Raising a 2-RDM bound without knowing the answer: the valence electrons of BeB²⁺ at 1.94 Å

BeB²⁺, with its nuclei 1.94 Å apart along z. We keep 3 electrons in 8 atom-centred combinations of ROHF/cc-pVDZ orbitals of the doublet, and freeze the other 4. They are 1 = sp(Be→B), 2 = sp(B→Be), 3 = sp(B), 4 = px(B), 5 = py(B), 6 = px(Be), 7 = py(Be), 8 = sp(Be).

H = Σ h_pq E_pq + ½ Σ (pq|rs)(E_pq E_rs − δ_qr E_ps), where E_pq = a_p†a_q + b_p†b_q, and a and b annihilate up and down electrons. Our bounds are for this finite model, defined by these rounded integrals, with h_pq = h_qp, (pq|rs) = (qp|rs) = (rs|pq) and all others zero. Repulsion integrals under 4 were replaced by their mean field. All energies are in millihartree.
h11 = −1414, h22 = −1866, h33 = −1664, h44 = −1609, h55 = −1609, h66 = −1204, h77 = −1204, h88 = −1143, h12 = −304, h13 = 52, h18 = −51, h23 = −44, h28 = 131, h46 = −53, h57 = −53
(11|11) = 463, (11|22) = 371, (11|33) = 263, (11|44) = 289, (11|55) = 289, (11|66) = 366, (11|77) = 366, (11|88) = 309, (22|22) = 659, (22|33) = 443, (22|44) = 497, (22|55) = 497, (22|66) = 269, (22|77) = 269, (22|88) = 223, (33|33) = 603, (33|44) = 469, (33|55) = 469, (33|66) = 198, (33|77) = 198, (33|88) = 164, (44|44) = 496, (44|55) = 445, (44|66) = 224, (44|77) = 219, (44|88) = 181, (55|55) = 496, (55|66) = 219, (55|77) = 224, (55|88) = 181, (66|66) = 373, (66|77) = 333, (66|88) = 343, (77|77) = 373, (77|88) = 343, (88|88) = 437
(12|12) = 9, (13|13) = 19, (14|14) = 4, (15|15) = 4, (16|16) = 57, (17|17) = 57, (18|18) = 8, (23|23) = 22, (24|24) = 78, (25|25) = 78, (28|28) = 11, (34|34) = 52, (35|35) = 52, (45|45) = 26, (67|67) = 20, (68|68) = 44, (78|78) = 44
(11|12) = 20, (11|13) = −49, (11|18) = −6, (11|23) = −28, (11|28) = −16, (11|38) = 7, (22|12) = 11, (22|13) = −12, (22|18) = −12, (22|23) = −42, (22|28) = −49, (22|38) = 10, (33|13) = 44, (33|18) = −5, (33|23) = 18, (33|28) = −29, (33|46) = −12, (33|57) = −12, (44|13) = 14, (44|18) = −5, (44|23) = 8, (44|28) = −34, (44|46) = −6, (44|57) = −5, (55|13) = 14, (55|18) = −5, (55|23) = 8, (55|28) = −34, (55|46) = −5, (55|57) = −6, (66|12) = 4, (66|13) = −34, (66|18) = 7, (66|23) = −14, (66|28) = 4, (77|12) = 4, (77|13) = −34, (77|18) = 7, (77|23) = −14, (77|28) = 4, (88|12) = −4, (88|13) = −27, (88|18) = −7, (88|23) = −11, (88|28) = 30, (88|46) = −9, (88|57) = −9
(12|13) = −6, (12|23) = −4, (12|28) = −4, (13|23) = 9, (14|16) = 8, (14|24) = 6, (14|34) = 6, (15|17) = 8, (15|25) = 6, (15|35) = 6, (16|24) = 18, (16|34) = 4, (16|36) = −8, (16|48) = −6, (16|68) = 29, (17|25) = 18, (17|35) = 4, (17|37) = −8, (17|58) = −6, (17|78) = 29, (23|28) = 5, (24|34) = 36, (24|36) = −6, (24|48) = −8, (24|68) = 4, (25|35) = 36, (25|37) = −6, (25|58) = −8, (25|78) = 4, (34|36) = −5, (35|37) = −5, (48|68) = −5, (58|78) = −5

We want a good lower bound on the energy E of the lowest doublet, and will compare with a trial state only at the end. The variational 2-RDM (two-electron reduced density matrix) lower bound, or bootstrap, is a semidefinite program. Its unknowns are the one- and two-body moments (expectation values), and it minimizes ⟨H⟩ under conditions that the true state meets. The moments that it finds, the minimizer, need not be those of any state. They can be taken real, and averaged over spin rotations and the changes of orbitals' signs that leave H unchanged. For an open shell, averaging over rotations makes the program smaller but the bound weaker. We start with the sum rules ⟨N⟩ = 3, ⟨E_pq N⟩ = 3⟨E_pq⟩ and ⟨S²⟩ = ¾, and with ⟨O†O⟩ ≥ 0 for every O that removes two electrons (the P condition), adds two (Q) or moves one (G). At each step we try further conditions, going on to larger ones, up to a limit, if none gains much. We shortlist them by their results, and from that list keep the cheapest that gains at least two thirds as much as the best.

For orbital 1, say, n1 = E11, q1 = n1 − 1, S1 is its spin, and s1 projects on single occupation. Numbers are computed in floating point unless they are called proved. Proved bounds are rounded outwards. Unproved energies and gains can be off by 1 in their last digit, as we round them so that they add up. Working uses the printed numbers, an expectation value given without working uses the unrounded moments, and a 0 may be a small number rounded.

Step 1. P, Q and G give −4439.280. We show a few of the moments, rounded, in units of 10⁻⁴.
moment | meaning | minimizer
q1 | excess electrons in sp(Be→B) | −2414
q2 | excess electrons in sp(B→Be) | 2306
q3 | excess electrons in sp(B) | −884
q1q2 | excess electrons in sp(Be→B) times excess electrons in sp(B→Be) | −3993
q2q3 | excess electrons in sp(B→Be) times excess electrons in sp(B) | −435
q3n8 | excess electrons in sp(B) times electrons in sp(Be) | −282
S1·S2 | spin correlation of sp(Be→B) and sp(B→Be) | −3671
S2·S3 | spin correlation of sp(B→Be) and sp(B) | −691
S1·S3 | spin correlation of sp(Be→B) and sp(B) | 562
E21 | an electron from sp(Be→B) to sp(B→Be) | 8914
E21² | a pair from sp(Be→B) to sp(B→Be) | 3446
E32 | an electron from sp(B→Be) to sp(B) | 2279

Erdahl's T1 condition is ⟨O†O + OO†⟩ ≥ 0 for any sum O of products of three annihilators. The three-body terms cancel. T2 is like T1, but for products of a creator followed by two annihilators. The negative eigenvalues of the whole T1 matrix, over spin orbitals, add up to −195 in those units, with most weight on products of the orbitals 122 (12%), 224 (9%), 225 (9%) and 124 (9%). Those of T2 add up to −2337, led by 2†12 (5%), 3†12 (4%), 2†23 (3%) and 3†23 (3%).

To find the numbered tests, we scan thousands of simple inequalities at the minimizer, and pick a few that it breaks, favouring short ones with a large estimated gain.

(1) The spin of sp(B) can couple to px(B) only while that holds one electron, and S3·S4 is −¾ in a singlet and ¼ in a triplet. So S3·S4 ≤ ¼ s4.
⟨¼ s4 − S3·S4⟩ = ¼(16) − 20 = −16, which is impossible.

(2) Let T = S4 + S5, the spin of px(B) and py(B), and R = S − T. They must couple to spin ½, so T·S = ½(S² + T² − R²) is 0 if T² = 0, and otherwise has these ranges: T² = ¾, −¼ to ¾; T² = 2, −½ to 1. So T² − T·S ≥ 0.
⟨T·R⟩ = ⟨S1·S4 + S2·S4 + S3·S4 + S4·S6 + S4·S7 + S4·S8 + S1·S5 + S2·S5 + S3·S5 + S5·S6 + S5·S7 + S5·S8⟩ = 6 + 1 + 20 + (−5) + 0 + 2 + 6 + 1 + 20 + 0 + (−5) + 2 = 48
With T·S = T² + T·R, ⟨T² − T·S⟩ = ⟨−T·R⟩ = −48, which is impossible.

(3) While px(B) holds one electron, the other orbitals have spin 0 or 1, to make ½ in all. Then S4·S = ½(S² + S4² − (S − S4)²) is ¾ or −¼. So S4·S ≤ ¾ s4.
⟨S4·S⟩ = ⟨¾ s4 + S1·S4 + S2·S4 + S3·S4 + S4·S5 + S4·S6 + S4·S7 + S4·S8⟩ = ¾(16) + 6 + 1 + 20 + 1 + (−5) + 0 + 2 = 37
⟨¾ s4 − S4·S⟩ = ¾(16) − 37 = −25, which is impossible.

T2′ extends T2 by letting each of its two squares add its own single annihilators, on any of the same orbitals, to O. Braces limit O to some orbitals. Three sets in braces give the orbitals for each of O's three factors. Doublet or quartet limits O to that spin. We can ask that a few orbitals have a positive reduced density matrix, with only the electron numbers and spins that the other orbitals can complete. Its higher moments are new unknowns, shared with any other condition on those orbitals.
A condition's cost is its number of Lagrange multipliers: one for an equation or inequality, and r(r + 1)/2 for each spin block with r rows, which makes 6304 for P, Q and G. Its least eigenvalue is that of its matrix at the current minimizer, in the moments' units, with a row for each distinct product of operators. Its gain is the rise in the bound when we add it and solve again. A density matrix has a row for each allowed state. Higher moments are chosen to make the least eigenvalue as large as possible, even where kept conditions share them.
To search for good orbitals for a type of condition, we estimate the gains of many choices, solve with up to three of the most promising, and list the best. Other candidates may just take the orbitals of a numbered test. In all we solve with 11 conditions, and list 8.
condition | cost | least eigenvalue | gain
(1) alone | 1 | – | 0.060
(2) alone | 1 | – | 0.251
(3) alone | 1 | – | 0.072
(3) for every choice of orbitals | 8 | – | 0.250
density matrix of {1,2,3,8} | 297 | −7.9 | 2.539
quartet T2 on {1,2,3,8} | 300 | −43 | 0.821
T1 on {1,2,3,5,8} | 875 | −0.89 | 0.000
T2′ on {1,2,3,8}†{1,2}{1,2,3} | 898 | −87 | 1.452
We keep the density matrix of {1,2,3,8}, and the bound rises to −4436.741.

Step 2. From here on we mostly pick moments that have changed a lot, or that a test below depends on.
moment | meaning | last minimizer | minimizer
n5 | electrons in py(B) | 303 | 267
S1·S3 | spin correlation of sp(Be→B) and sp(B) | 562 | 480
S2·S3 | spin correlation of sp(B→Be) and sp(B) | −691 | −584
S3·S5 | spin correlation of sp(B) and py(B) | 20 | 13
E21 | an electron from sp(Be→B) to sp(B→Be) | 8914 | 8992

The negative eigenvalues of T1 add up to −26, led by 122 (18%), 224 (11%), 225 (11%) and 112 (10%). Those of T2 add up to −624, led by 4†34 (6%), 5†35 (6%), 4†14 (3%) and 5†15 (3%).

(4) The spin of sp(B) can couple to py(B) only while that holds one electron. So S3·S5 ≤ ¼ s5.
⟨¼ s5 − S3·S5⟩ = ¼(13) − 13 = −9.75, which is impossible.

We solve with 17 conditions, and list 11.
condition | cost | least eigenvalue | gain
density matrix of {3,5} | 14 | −4.7 | 0.047
density matrix of {1,3,4,5} | 297 | −2.1 | 0.448
quartet T2 on {4,5,6,7} | 300 | −1.3 | 0.000
density matrices of {1,3,4,5} and {3,4,5,6} | 594 | −2.1 | 0.559
T2′ on {4,5}†{1,4,5}{3,4,5} | 744 | −18 | 0.141
T1 on {1,2,3,4,5} | 875 | 24 | 0.000
T1 on {1,2,3,4,5,6} | 2695 | 11 | 0.000
quartet T2 on {4,5,6,7}†{1,3,4,5,6,7}{2,3,4,5,6,7} | 3570 | −2.7 | 0.007
quartet T2 on {1,2,3,4,6,8} | 4095 | −2.5 | 0.026
T1 on {1,2,3,4,5,6,7} | 6958 | −0.67 | 0.003
quartet T2 on {1,2,3,4,5,6,7} | 10878 | −4.4 | 0.052
We keep the density matrix of {1,3,4,5}, and the bound rises to −4436.293.

Step 3.
moment | meaning | last minimizer | minimizer
n4n5 | electrons in px(B) times electrons in py(B) | 29 | 10
S3·S4 | spin correlation of sp(B) and px(B) | 13 | 0
S3·S5 | spin correlation of sp(B) and py(B) | 13 | 0
E31 | an electron from sp(Be→B) to sp(B) | −1045 | −1072
E81 | an electron from sp(Be→B) to sp(Be) | 299 | 309

The negative eigenvalues of T1 add up to −28, led by 224 (15%), 225 (15%), 124 (14%) and 125 (14%). Those of T2 add up to −450, led by 4†24 (4%), 5†25 (4%), 4†25 (3%) and 5†24 (3%).

We solve with 9 conditions, and list 7.
condition | cost | least eigenvalue | gain
density matrices of {2,4,6}, {2,5,7}, {3,4,6} and {3,5,7} | 280 | −0.67 | 0.231
density matrix of {2,3,5,7} | 297 | −0.94 | 0.190
density matrices of {1,3,4,5} and {3,4,5,6} | 594 | −0.38 | 0.111
T1 on {1,2,4,5,6,7,8} | 6958 | −3.1 | 0.012
T2′ on {4,5,6,7}†{2,3,4,5}{1,4,5,6,7} | 14907 | −8.2 | 0.102
all of T1 | 15792 | −5.2 | 0.031
T2′ on {1,4,5,6,7}†{1,2,3,4,5}{3,4,5,6,7} | 28650 | −11 | 0.173
We keep the density matrices of {2,4,6}, {2,5,7}, {3,4,6} and {3,5,7}, and the bound rises to −4436.062.

We stop here, as the conditions' gains have become small next to their total so far.

How much is still missing? The bound has risen by 3.218, while the sum of T2's negative eigenvalues, in units of 10⁻⁴, has gone from −2337 to −274. But that sum can't see what T2 itself misses, so a small one doesn't mean a small gap. To know, we need an upper bound.
A configuration lists the number of electrons in each orbital. The upper bound comes from a trial state, here the lowest doublet eigenvector, at −4435.588. Its main configurations, with their weights rounded down, are 11100000 48.5%, 02100000 30.9%, 20100000 9.7%, 12000000 3.7%, 02000001 1.2%, 11000001 0.97%. So the gap was 3.692 and is now 0.474, with 87% of it closed.

These three additions cost 874. Leaving out each addition in turn would lose 2.529, 0.307 and 0.231. For comparison, P, Q and G would leave 3.324 with all of T1 at a cost of 15792, or 0.023 with all of T2′ at a cost of 164856.

For the member of the multiplet with Sz = S, which S₊ annihilates, instead of the average over rotations, P, Q and G alone would cost 18200 and leave an energy gap of 0.152.

For the conditions that we kept, the Lagrange multipliers write H as a constant plus terms with nonnegative expectation values (a sum-of-squares certificate, too long to print). Rounding them and the trial state, checking in exact arithmetic and rounding the result outwards proves −4436.063 ≤ E ≤ −4435.588.
Evaluating the certificate in the trial state shows where the remaining gap is, rounded so as to add up: 0.116 in P, 0.184 in G, 0.141 in the density matrix of {1,2,3,8}, 0.019 in the density matrix of {1,3,4,5} and 0.014 in the density matrices of {2,4,6}, {2,5,7}, {3,4,6} and {3,5,7}. The other condition has under 0.001.